35 + 2 unequal charges on the sphere S⁴ with the logarithmic repulsion −ln r

37 classical particles lie on the unit sphere in ℝ⁵: 35 of kind A with charge q = 1 and 2 of kind B with charge q = 10. A pair at chord distance r has the energy qq′ times −ln r. Enclose the lowest total energy E₀.

Bounds are rounded outwards (lower ones down, upper ones up). Unless stated otherwise, gaps come from the printed bounds.

With t = x·y = 1 − r²/2, two unit charges have f(t) = −½ ln(2 − 2t). The zonal polynomials of S⁴ are P₁ = t, P₂ = (5t² − 1)/4, P₃ = (7t³ − 3t)/4, P₄ = (21t⁴ − 14t² + 1)/8, … By the addition theorem, Σ_ij z_i z_j P_k(t_ij) ≥ 0 for any weights z.

First take z = q. Then any h = Σ c_k P_k ≤ f with c₁, c₂, … ≥ 0 gives E₀ ≥ [3025c₀ − 235h(1)]/2, as Σq = 55 and Σq² = 235. That is the Delsarte–Yudin problem for M = 605/47 ≈ 12.872 equal particles. If their low multipoles vanished, a particle's partners would have Σ t^j = M⟨t^j⟩ − 1, with the uniform average ⟨t^j⟩, that is −1, 1.5745, −1, 0.1033, … The best h of degree m touches f at the nodes t of their Gauss or Radau rule, with weights w, and proves 117.5 Σ w f. The table uses the unrounded t and w.
m | t (w) | f(t) | lower bound
1 | −0.084 (11.87) | −0.3870 | −539.9
2 | −1 (1.55), 0.053 (10.33) | −0.6931, −0.3194 | −513.5
3 | −0.701 (2.94), 0.119 (8.93) | −0.6123, −0.2831 | −508.8

A single h touches f at the same t for all pairs, whatever their charges. Instead give pairs of the kinds a and b their own h_ab = c_ab + Σ G_k[a, b] P_k ≤ f. If the matrices G_k are positive semidefinite, each multipole term T_k = ½ Σ_ij q_i q_j G_k[a_i, a_j] P_k(t_ij) is nonnegative, and E is a constant plus Σ_pairs qq′(f − h_ab) + Σ T_k. A certificate of degree 4, checked in interval arithmetic, is
h_AA = −0.28539 + 0.5969 P₁ + 0.2806 P₂ + 0.1454 P₃ + 0.0538 P₄
h_AB = −0.31093 + 0.5015 P₁ + 0.1343 P₂ + 0.0042 P₃ − 0.0167 P₄
h_BB = −0.3427 + 0.4214 P₁ + 0.0643 P₂ + 0.0002 P₃ + 0.0052 P₄
The G_k pass an exact positivity test, with determinants 3.1×10⁻⁵, 6.1×10⁻⁶, 1.1×10⁻⁵, 8.7×10⁻⁷. The constant is qq′c_ab for each pair, less ½q² Σ_k G_k[a, a] for each particle:
E₀ ≥ 595 × (−0.28539) + 700 × (−0.31093) + 100 × (−0.3427) − 17.5 × 1.0767 − 100 × 0.4911 = −489.6803.

Semidefinite programs give the best certificates. The middle columns are the dual optimum's nearest shell with at least 0.05 partners, as t (partners), and are uncertified.
degree | A around A | A around B | B around B | lower bound | seconds
1 | 0.043 (34) | −0.148 (35) | −0.378 (1) | −534.8 | 0.05
2 | 0.257 (27.97) | −0.086 (33.53) | −0.498 (1) | −505.4 | 0.07
4 | 0.517 (15.17) | −0.016 (28.13) | −0.362 (1) | −489.64 | 0.1
5 | 0.565 (12.2) | −0.003 (27.1) | −0.343 (1) | −488.501 | 0.2
6 | 0.57 (11.7) | 0.008 (26.37) | −0.347 (1) | −488.356 | 0.2
10 | 0.57 (11.7) | 0.007 (26.37) | −0.346 (1) | −488.356 | 0.2
18 | 0.57 (11.7) | 0.007 (26.37) | −0.346 (1) | −488.356 | 0.6

The best of 800 numerical descents has its nearest pairs in these ranges (up to four in a row).
pairs | t (partners) | energy of all such pairs
A around A | 0.66 to 0.5 (10.06), 0.38 to 0.3 (2.4), 0.23 (0.46), 0.14 to −0.03 (7.09) | −156.339
A around B | 0.07 to 0.02 (24), −0.17 (2), −0.56 (1), −0.64 (8) | −280.788
B around B | −0.38 (1) | −50.862
So −488.356 ≤ E₀ ≤ −487.989. Relative to the correlation energy (the 102.3 saved over random positions), the gap is 20% with a single h of degree 3, and with matrices 46% at degree 1, 17% at 2, 1.6% at 4, 0.50% at 5, 0.36% at 6, 0.36% at 10 and 0.36% at 18.

From unrounded values, the last gap comes from f − h on AA pairs (33%), T₆ (18%), T₄ (17%), f − h on AB pairs (14%) and other terms, each no larger (18% in all). In the degree-18 certificate, the top eigenvectors of G₁, G₂, …, times the charges, weight a B 8.35, 4.55, 0.19, −2.31, −1.31, 2.26 times as much as an A, against the charge ratio 10.